Lowest level of a dodecomino with repulsive and attractive walls

· · · A ·
· · B C D
E F G H I
J · · K ·
L · · · ·

In the union of these 12 unit squares, a particle has the energy ∫|∇ψ|² + ∮αψ², so that ∂ψ/∂n + αψ = 0 on the boundary. Here α = −1 along the bottom of L and the bottom of FG; and α = 1 on every other wall. Bound the lowest eigenvalue λ, in the continuum, and decide its sign. Which shared edges matter most to the lower bound?

Bounds are rounded outwards (lower ones down, upper ones up). Gaps and losses come from the printed numbers.

A constant ψ gives λ ≤ (1×19 − 1×3)/12 = 4/3. Along a straight run of squares, the energy per unit probability is at least the lowest level of an interval with the same length and end coefficients.

direction | runs | length | α at the ends | level ≥
along x | A, J, K, L | 1 | 1, 1 | 1.7070
along x | BCD | 3 | 1, 1 | 0.4340
along x | EFGHI | 5 | 1, 1 | 0.2087
along y | ACHK | 4 | 1, 1 | 0.2899
along y | BG | 2 | −1, 1 | −1
along y | DI | 2 | 1, 1 | 0.7401
along y | EJL | 3 | −1, 1 | −1
along y | F | 1 | −1, 1 | −1

No square's two runs are cheaper than E's, so slicing gives λ ≥ −0.7913.

From above, try a piecewise bilinear ψ with these corner values:

 ·  ·  ·  1  1  ·
 ·  ·  2  3  2  1
 2  6  6  7  4  2
 3  7 20  8  3  1
 2  1  ·  1  2  ·
 2  2  ·  ·  ·  ·

Summed over A to L, ∫|∇ψ|² = (16 + 102 + 82 + 28 + 102 + 760 + 688 + 100 + 30 + 112 + 156 + 4)/6 = 1090/3 and ∫ψ² = (118 + 780 + 616 + 196 + 780 + 3760 + 4084 + 1138 + 240 + 430 + 510 + 112)/36 = 3191/9. The integral of ψ² is 1225/3 where α = −1 and 167 where α = 1. So λ ≤ 1098/3191 ≤ 0.3441.

Hersch's method gives each shared edge its own number p, and adds p∫ψ² over that edge to the energy on one side and −p∫ψ² on the other, which changes nothing in total. Each square then separates into intervals with these Robin coefficients at their ends (α at walls), and λ is at least the lowest square's level. The table gives each interval's two coefficients and its ground state, with rounded constants and coordinates measured within the square, and adds up the exact levels, each rounded down.

square | x ends: ground state | y ends: ground state | level ≥
A | (1, 1): cos(1.31x − 0.65) | (−1.31, 1): cosh(1.34(1−y) + 0.97) | 1.7070 − 1.7858 = −0.0788
B | (1, 0.37): cos(1.08x − 0.75) | (−1.1, 1): cosh(1.11(1−y) + 1.5) | 1.1627 − 1.2383 = −0.0756
C | (−0.37, 0.88): sin(0.397(1−x) + 0.42) | (−0.69, 1.31): sinh(0.486(1−y) + 0.39) | 0.1573 − 0.2359 = −0.0786
D | (−0.88, 1): sinh(0.856(1−x) + 1.3) | (−0.07, 1): cos(0.806y + 0.087) | −0.7321 + 0.6493 = −0.0828
E | (1, −1.37): cosh(1.40x + 0.90) | (1.25, 1): cos(1.37y − 0.74) | −1.9546 + 1.8771 = −0.0775
F | (1.37, 0): cos(0.960(1−x)) | (−1, 1): exp(−y) | 0.9210 − 1.0000 = −0.0790
G | (0, 1.29): cos(0.941x) | (−1, 1.1): sinh(0.985(1−y) + 1.4) | 0.8849 − 0.9696 = −0.0847
H | (−1.29, 0.96): cosh(1.32(1−x) + 0.92) | (1.31, 0.69): cos(1.29y − 0.79) | −1.7409 + 1.6554 = −0.0855
I | (−0.96, 1): sinh(0.953(1−x) + 1.9) | (1, 0.07): cos(0.910y − 0.83) | −0.9086 + 0.8272 = −0.0814
J | (1, 1): cos(1.31x − 0.65) | (0.47, −1.25): cosh(1.34y + 0.37) | 1.7070 − 1.7842 = −0.0772
K | (1, 1): cos(1.31x − 0.65) | (1, −1.31): cosh(1.34y + 0.97) | 1.7070 − 1.7858 = −0.0788
L | (1, 1): cos(1.31x − 0.65) | (−1, −0.47): cosh(1.34(1−y) − 0.37) | 1.7070 − 1.7860 = −0.0790

Hence λ ≥ −0.0855, set by H. Subdividing tightens this. Each row below uses the optimal p on its grid for the lower bound, and Rayleigh–Ritz with piecewise biquadratic functions for the upper one. The best trial state's kinetic energy is 1.35. Graded parts grow as 1:3:5:… from both ends.

parts per side | numbers p | functions | lower | upper | gap/kinetic energy | time
1 | 13 | 71 | −0.0813 | 0.0946 | 13% | 6 ms
2 equal | 74 | 237 | −0.0178 | 0.0658 | 6.2% | 20 ms
4 graded | 340 | 857 | 0.0272 | 0.0506 | 1.7% | 30 ms
8 graded | 1448 | 3249 | 0.0415 | 0.0478 | 0.47% | 0.1 s
16 graded | 5968 | 12641 | 0.0456 | 0.0473 | 0.13% | 0.6 s

The attraction is too weak to pull λ below zero, which row 3 above is the first to prove.

The undivided squares give −0.0813 with optimal p. Here one edge at a time is held at p = 0, a plain Neumann cut, and the others are re-optimized.

edge | size of its best p | λ ≥ | loss
E–F | 1.37 | −0.6063 | 0.5250
G–H | 1.29 | −0.5305 | 0.4492
B–G | 1.11 | −0.2514 | 0.1701
H–K | 1.31 | −0.1727 | 0.0914
E–J | 1.25 | −0.1702 | 0.0889
C–H | 0.68 | −0.1154 | 0.0341
A–C | 1.31 | −0.1056 | 0.0243
H–I | 0.96 | −0.1011 | 0.0198
C–D | 0.88 | −0.0965 | 0.0152
B–C | 0.38 | −0.0901 | 0.0088
J–L | 0.47 | −0.0846 | 0.0033
F–G | 0.002 | −0.0834 | 0.0021
D–I | 0.07 | −0.0814 | 0.0001